Handy–Bessis bounds for the potential 5/r³ − 1/r + 0.25r⁴ (three dimensions, ℓ = 0)

A particle in three dimensions has H = p² + V(r), with V = 5/r³ − 1/r + 0.25r⁴ and ħ = 2m = 1. Its angular momentum is ℓ = 0. Bound the lowest level of this sector, E₀.

Bounds, including derived ones, are rounded outwards (lower ones down, upper ones up). Widths and widening factors come from the printed numbers.

The reduced radial function u obeys −u″ + Uu = Eu, with U = V, and vanishes at the origin faster than any power. The lowest state has no node, so μₜ = ∫rᵗu dr are the moments of a positive measure. For a test function h, (H − E)h = R with
  R = −h″ + (0.25r⁴ − r⁻¹ + 5r⁻³ − E)h.
At E = E₀, ∫Ru dr = 0. Taking h = rᵗ for any integer t gives
  0.25μₜ₊₄ − Eμₜ − μₜ₋₁ − t(t − 1)μₜ₋₂ + 5μₜ₋₃ = 0
With μ₀ = 1, in terms of E, μ₁, μ₋₁, μ₂, μ₋₂, μ₃ and μ₋₃,
  μ₄ = 4E + 4μ₋₁ − 20μ₋₃
  μ₋₄ = 0.2Eμ₋₁ + 0.2μ₋₂ − 0.05μ₃ + 0.4μ₋₃
  μ₅ = 4 + 4Eμ₁ − 20μ₋₂
  μ₋₅ = 0.24Eμ₋₁ − 0.05μ₂ + 0.24μ₋₂ + 0.2Eμ₋₂ − 0.06μ₃ + 0.68μ₋₃

Their Hankel matrix must be positive, also when weighted by r. Where that fails, some h has R > 0, which the integral above forbids at E₀. At E = 3,
  h = 5000r² − 40000r + 102800 − 93000r⁻¹ + 40000r⁻² − 7000r⁻³ + 500r⁻⁴ + r⁻⁵
  h″ = 10000 − 186000r⁻³ + 240000r⁻⁴ − 84000r⁻⁵ + 10000r⁻⁶ + 30r⁻⁷
  R = 1250r⁶ − 10000r⁵ + 25700r⁴ − 23250r³ − 5000r² + 113250r − 278275 + 201200.25r⁻¹ − 227000r⁻² + 681000r⁻³ − 699500r⁻⁴ + 283497r⁻⁵ − 45001r⁻⁶ + 2470r⁻⁷ + 5r⁻⁸
R is positive for r > 0, with minimum 430 at r ≈ 1.57. As h > 0 too, the local energy E + R/h exceeds E, and E₀ > 3 (Barta).
The table has the best bounds found as more moments are used, each with an exactly checked h. Diagonalization guides the search for E. The interval's width is relative to the first excitation energy in this sector, E₁ − E₀ ≈ 6.57.

moments | matrix size | E₀ | width | seconds
r⁻⁵ to r³ | 5 | ≥ 1.0 | — | 0.05
r⁻⁶ to r⁴ | 6 | ≥ 2.4 | — | 0.05
r⁻⁷ to r⁵ | 7 | ≥ 2.5 | — | 0.07
r⁻⁸ to r⁶ | 8 | ≥ 3.2 | — | 0.09
r⁻⁹ to r⁷ | 9 | [4.4, 21.2] | 2.6 | 0.1
r⁻¹¹ to r⁹ | 11 | [4.6, 5.50] | 0.14 | 0.2
r⁻¹³ to r¹¹ | 13 | [5.11, 5.34] | 0.035 | 0.2
r⁻¹⁵ to r¹³ | 15 | [5.163, 5.201] | 0.0058 | 0.3
r⁻¹⁷ to r¹⁵ | 17 | [5.1829, 5.1893] | 9.7×10⁻⁴ | 0.4
r⁻²¹ to r¹⁹ | 21 | [5.18557, 5.18578] | 3.2×10⁻⁵ | 0.9

With moments from r⁻¹³ to r¹¹: leaving out the matrix weighted by r widens the interval to [4.1, 6.4], by a factor of 10.

Let E* be the lowest level for ℓ = 1. With test functions h,
  R = −h″ + (0.25r⁴ − r⁻¹ + 2r⁻² + 5r⁻³ − E)h
  0.25μₜ₊₄ − Eμₜ − μₜ₋₁ − (t + 1)(t − 2)μₜ₋₂ + 5μₜ₋₃ = 0
  μ₄ = 4E + 4μ₋₁ − 8μ₋₂ − 20μ₋₃
  μ₋₄ = 0.2Eμ₋₁ + 0.2μ₋₂ − 0.05μ₃
  μ₅ = 4 + 4Eμ₁ − 8μ₋₁ − 20μ₋₂
At E = 4,
  h = 7000r² − 60000r + 165000 − 158000r⁻¹ + 70000r⁻² − 13000r⁻³ + 1000r⁻⁴ + r⁻⁵
  h″ = 14000 − 316000r⁻³ + 420000r⁻⁴ − 156000r⁻⁵ + 20000r⁻⁶ + 30r⁻⁷
  R = 1750r⁶ − 15000r⁵ + 41250r⁴ − 39500r³ − 10500r² + 229750r − 599750 + 382000.25r⁻¹ − 92000r⁻² + 807000r⁻³ − 1061000r⁻⁴ + 478996r⁻⁵ − 83001r⁻⁶ + 4972r⁻⁷ + 5r⁻⁸
R is positive for r > 0, with minimum 330 at r ≈ 1.63. Also h > 0, so E* > 4.
Moments from r⁻²¹ to r¹⁹ put E* in [6.12598, 6.12625], and E* − E₀ in [0.94020, 0.94068].